How a Zeeman field on C4 polarizes the rest of 1H-azepine

1H-Azepine, C₆H₇N, is the planar ring NH–CH–CH–CH–CH–CH–CH, numbered 1 to 7 in that order. The ring atoms lie on a circle in the yz plane, with z pointing from its centre to N1 and numbers increasing from +z towards +y, and outside bonds are radial. Its bonds, and their symmetric copies, are N1–C2 = 1.39, C2–C3 = 1.35, C3–C4 = 1.48, C4–C5 = 1.35, N–H = 1.01 and C–H = 1.09 Å. Ĥ is the Coulomb Hamiltonian of 8 π electrons (42 more are frozen) in 7 orbitals: π₁² π₂² π₃² π₄² of Hartree–Fock (RHF) in cc-pVDZ, and the 3 virtual π combinations closest to the STO-3G space. Its rounded integrals define a finite-basis problem, not the continuum one. Energies are in Eh, with totals counted from E(RHF) = −285.686 Eh. The Fock levels are π₁ −0.548 (53% on N1), π₂ −0.412 (32% each on C4 and C5), π₃ −0.385 (26% each on C3 and C6), π₄ −0.237 (20% on N1), π₅ 0.181 (21% each on C2 and C7), π₆ 0.365 (25% each on C2 and C7) and π₇ 0.421 (29% each on C4 and C5). Percentages are uncertified weights of orbitals on atoms and, below, of vectors in excitations i → a of the RHF determinant (only the largest are listed).

ψ is the lowest of 254 ¹A₁ states (in C₂v), with energy E₀. Let O_b be the π spin S_z on atom b, in Löwdin-orthogonalized projections of the valence STO-3G functions. Adding −εO_a to Ĥ, where a is C4, changes ⟨O_b⟩ by εR_b to first order. Bound R_b, first when b is C5. Bounds are rounded outwards. Widths are taken from the printed bounds; other table entries, intermediate steps and diagnostics use unrounded values.

As an exception, the self-response's ratio to the uncoupled one comes from the printed numbers. Its range is rounded outwards.

R_b = 2⟨f|K⁻¹|g⟩, where K = Ĥ − E₀, and f and g are O_aψ and O_bψ, both triplets. An untimed diagonalization, then verified, supplies ψ and the gap in K ⪰ Δ for each symmetry in which f has a part:
symmetry | states | lowest state | Δ | f consists of | ‖f‖ | ‖g‖ | ⟨f, g⟩
³A₁ | 288 | 49% π₃ → π₅ | 0.208 | 29% π₃ → π₇ and 23% π₂ → π₆ | 0.0877 | 0.0877 | 0.0077
³B₂ | 300 | 82% π₄ → π₅ | 0.125 | 35% π₂ → π₇ and 25% π₂ → π₅ | 0.3993 | 0.3993 | −0.1595

For any x and y, with residuals r = f − Kx and s = g − Ky, J = ⟨f, y⟩ + ⟨x, s⟩ is off by ⟨r|K⁻¹|s⟩. As ‖2K⁻¹ − 1/Δ‖ ≤ 1/Δ, R_b lies in 2J + (⟨r, s⟩ ± ‖r‖‖s‖)/Δ, summed over symmetries (Barnsley–Robinson). With x = y = 0 this is (0.007693 ± 0.08771×0.08771)/0.208 + (−0.1595 ± 0.3993×0.3993)/0.125 ≈ [−2.56, 0.08]. Taking x = f/ω, with f's mean excitation energy ω = 0.472 and 0.242, and y likewise, gives −1.2860 + (0.0007200 ± 0.02683×0.02683)/0.208 + (−0.04565 ± 0.2137×0.2137)/0.125 ≈ [−2.02, −1.27]. Later rows make J stationary in larger spaces: the span of O_cψ over all atoms c, or excitations of the determinant. Widths are relative to the uncertified R_b = −1.59.
x and y | dimension | ms | 2J | centre shift | ± | R_b | relative width | R_a
x = y = 0 | 0 | 4 | 0 | −1.239 | 1.313 | [−2.56, 0.08] | 166% | [0.00, 2.63]
x ∝ f, y ∝ g | 2 | 4 | −1.286 | −0.362 | 0.369 | [−2.02, −1.27] | 47% | [1.35, 2.09]
span of all O_cψ | 6 | 5 | −1.336 | −0.281 | 0.286 | [−1.91, −1.33] | 36% | [1.40, 1.98]
singles | 12 | 6 | −1.144 | −1.398 | 1.434 | [−3.98, −1.10] | 181% | [1.19, 4.07]
up to doubles | 96 | 5 | −1.18 | −1.38 | 1.4 | [−3.96, −1.16] | 176% | [1.24, 4.05]
up to triples | 312 | 7 | −1.578 | −0.11 | 0.114 | [−1.81, −1.57] | 15% | [1.64, 1.88]
up to quadruples | 510 | 10 | −1.582 | −0.086 | 0.086 | [−1.76, −1.58] | 11% | [1.65, 1.83]
up to quintuples | 582 | 12 | −1.5937985 | −0.0000015 | 0.0000019 | [−1.593802, −1.593798] | 0.00025% | [1.667416, 1.667421]

The 6 vectors made from the correlated ψ give an interval 4.8 times narrower than the 96 excitations of the determinant.

For all atoms, beside the uncertified sum over uncoupled RHF orbitals:
b | bonds from C4 | ⟨f, g⟩ | uncoupled | x ∝ f, y ∝ g | span of all O_cψ | up to quintuples | first of all the trial spaces to fix the sign
C4 | 0 | 0.1671 | 0.379 | [1.35, 2.09] | [1.40, 1.98] | [1.667416, 1.667421] | x ∝ f, y ∝ g
C3 | 1 | −0.0131 | −0.012 | [−0.54, 0.02] | [−0.47, −0.01] | [−0.243986, −0.243972] | span of all O_cψ
C5 | 1 | −0.1518 | −0.335 | [−2.02, −1.27] | [−1.91, −1.33] | [−1.593802, −1.593798] | x ∝ f, y ∝ g
C2 | 2 | 0.0075 | 0.009 | [−0.04, 0.50] | [0.07, 0.52] | [0.297312, 0.297338] | span of all O_cψ
C6 | 2 | 0.0076 | 0.009 | [0.02, 0.59] | [0.07, 0.53] | [0.302516, 0.302530] | x ∝ f, y ∝ g
N1 | 3 | −0.0007 | −0.003 | [−0.016, 0.000] | [−0.0143, −0.0061] | [−0.010146, −0.010139] | span of all O_cψ
C7 | 3 | −0.0167 | −0.048 | [−0.62, −0.07] | [−0.65, −0.19] | [−0.419358, −0.419332] | x ∝ f, y ∝ g

The signs provably alternate with the number of bonds. By the best bounds on R_a, the self-response is 4.39 to 4.40 times the uncoupled one.